Replacing the long-range repulsion in a C₁₂H₁₂ non-Kekulé diradical with one square by a short-range lower bound

The molecule is C₁₂H₁₂, with the SMILES [CH2]C([CH2])=CC=C(C=C)C1=CC=C1. Its 12 carbons, numbered in that order, have one π orbital each, and the 12 bonds are 1–2–3, 4–5–6–7–8, 9–10–11–12, 2–4, 6–9 and 9–12. The Hamiltonian is H = −t Σ hᵢⱼ + U Σ nᵢ↑nᵢ↓ + Σ Vᵢⱼ(nᵢ − 1)(nⱼ − 1), where hᵢⱼ = Σσ (c†ᵢσ cⱼσ + h.c.) hops along a bond. Here t = 2.4 eV and U = 11.26 eV. The geometry is idealized as flat, with bonds of 1.4 Å, regular rings, radial bonds from the rings and 120° angles in the chains; 1–2–4–5, 2–4–5–6, 4–5–6–7, 9–6–7–8 and 5–6–9–10 are trans. The last sum has each pair of atoms once. At r Å apart, Vᵢⱼ is Ohno's form U/√(1 + (Ur/14.4)²) rounded to 0.01 eV, which at the shortest distances gives 7.59 eV at 1.40 Å, 6.11 eV at 1.98 Å and 5.25 eV at 2.425 Å.

E₀ is the lowest energy of this finite Pariser–Parr–Pople model with 12 π electrons. How much of the repulsion can a short-range model keep, while staying below it as an operator?

Bounds are rounded outwards (lower ones down, upper ones up), and the uniform repulsion W is rounded down. Errors come from the printed numbers.

Up to one-body terms the repulsion is ½Σᵢⱼ Vᵢⱼnᵢnⱼ, with Vᵢᵢ = U. Some of its rows are:
atom 1: 11.26, 7.59, 5.25, 5.25, 3.67, 2.87, 2.31, 2.20, 2.77, 2.24, 2.38, 3.05
atom 2: 7.59, 11.26, 7.59, 7.59, 5.25, 3.67, 2.87, 2.77, 3.28, 2.52, 2.57, 3.38
atom 3: 5.25, 7.59, 11.26, 5.25, 4.68, 3.28, 2.77, 2.87, 2.77, 2.19, 2.15, 2.68
atom 4: 5.25, 7.59, 5.25, 11.26, 7.59, 5.25, 3.67, 3.28, 4.68, 3.30, 3.31, 4.70
atom 5: 3.67, 5.25, 4.68, 7.59, 11.26, 7.59, 5.25, 4.68, 5.25, 3.60, 3.24, 4.30
atom 6: 2.87, 3.67, 3.28, 5.25, 7.59, 11.26, 7.59, 5.25, 7.59, 4.99, 3.98, 4.99

Put xᵢ = nᵢ − 1, so that Σxᵢ = 0; all eigenvalues below are on such neutral vectors. If V − W is positive semidefinite on them, dropping ½x·(V − W)x can only lower the energy. This is Onsager's argument, and it leaves the repulsion W and a one-body potential. The simpler model's ground state, tried in the full H, also gives an upper bound. A uniform on-site W can be as large as V's least eigenvalue, 1.732 eV, whose charge pattern is (0.01, −0.10, 0.05, 0.15, −0.31, 0.56, −0.28, 0.11, −0.53, 0.28, −0.20, 0.25). With W = 1.73 eV, the dropped term's mean in H's numerical ground state is spread over V's eigenvectors as follows.

eigenvalue v | ⟨x²⟩ along it | ½(v − 1.73)⟨x²⟩
1.732 | 0.6473 | 0.001
2.083 | 0.5880 | 0.104
2.459 | 0.5056 | 0.184
3.449 | 0.5498 | 0.473
3.921 | 0.4558 | 0.499
4.822 | 0.2988 | 0.462
5.771 | 0.2705 | 0.547
6.040 | 0.2542 | 0.548
9.091 | 0.1340 | 0.493
15.103 | 0.0854 | 0.571
20.657 | 0.0402 | 0.380

A small semidefinite program then chooses, for each of three ranges, a W that is positive semidefinite on neutral vectors and makes that mean nearly least, and V − W ⪰ 0 is checked exactly after rounding. The longest-ranged W is not shown. The table has each entry where some W isn't 0.

atom or pair | V | W on-site | W up to one bond
1 | 11.26 | 5.76 | 5.00
2 | 11.26 | 0.53 | 4.06
3 | 11.26 | 5.13 | 5.72
4 | 11.26 | 3.01 | 4.19
5 | 11.26 | 1.43 | 3.76
6 | 11.26 | 1.20 | 3.92
7 | 11.26 | 1.47 | 4.77
8 | 11.26 | 4.49 | 5.74
9 | 11.26 | 1.43 | 3.27
10 | 11.26 | 1.46 | 4.68
11 | 11.26 | 3.08 | 5.58
12 | 11.26 | 1.67 | 4.41
1–2 | 7.59 | 0 | 1.27
2–3 | 7.59 | 0 | 1.44
2–4 | 7.59 | 0 | 1.25
4–5 | 7.59 | 0 | 1.10
5–6 | 7.59 | 0 | 1.14
6–7 | 7.59 | 0 | 1.20
6–9 | 7.59 | 0 | 1.17
7–8 | 7.59 | 0 | 2.03
9–10 | 7.59 | 0 | 0.66
9–12 | 7.59 | 0 | 0.85
10–11 | 7.59 | 0 | 1.81
11–12 | 7.59 | 0 | 1.66

Each interacting model's energy is certified by Barta's inequality in Lieb's cone of spin-reflection-positive states, in about 17 s. The best determinant found, with Sᶻ = 1, gives −22.315 eV, which is 1.314 eV above the last row's upper bound. Errors are measured from that bound, as shares of this correlation energy.

W | largest eigenvalue of V − W | dropped term's mean in H's state | Σ⟨nᵢ↑nᵢ↓⟩ in the simpler model | E₀ ≥ | E₀ ≤ | lower bound's error
none (Hartree) | 20.66 | 7.574 | degenerate | −33.222 | – | 730%
uniform on-site | 18.93 | 4.262 | 2.41 | −28.759 | −22.513 | 390%
on-site | 18.09 | 3.127 | 2.23 | −27.346 | −22.870 | 283%
up to one bond | 13.67 | 1.362 | 2.08 | −25.147 | −23.442 | 116%
up to two bonds | 5.84 | 0.731 | 1.99 | −24.401 | −23.585 | 59%
all of V | 0.00 | 0.000 | 1.91 | −23.630 | −23.629 | –

Cutting V off in the fluctuations x, while keeping the one-body potential, isn't safe. Taking U alone or U and the bonds' Vᵢⱼ as W leaves least eigenvalues of −9.53 and −10.62 eV in V − W, and gives energies of about −13.911 and −31.174 eV, the first of which is above E₀.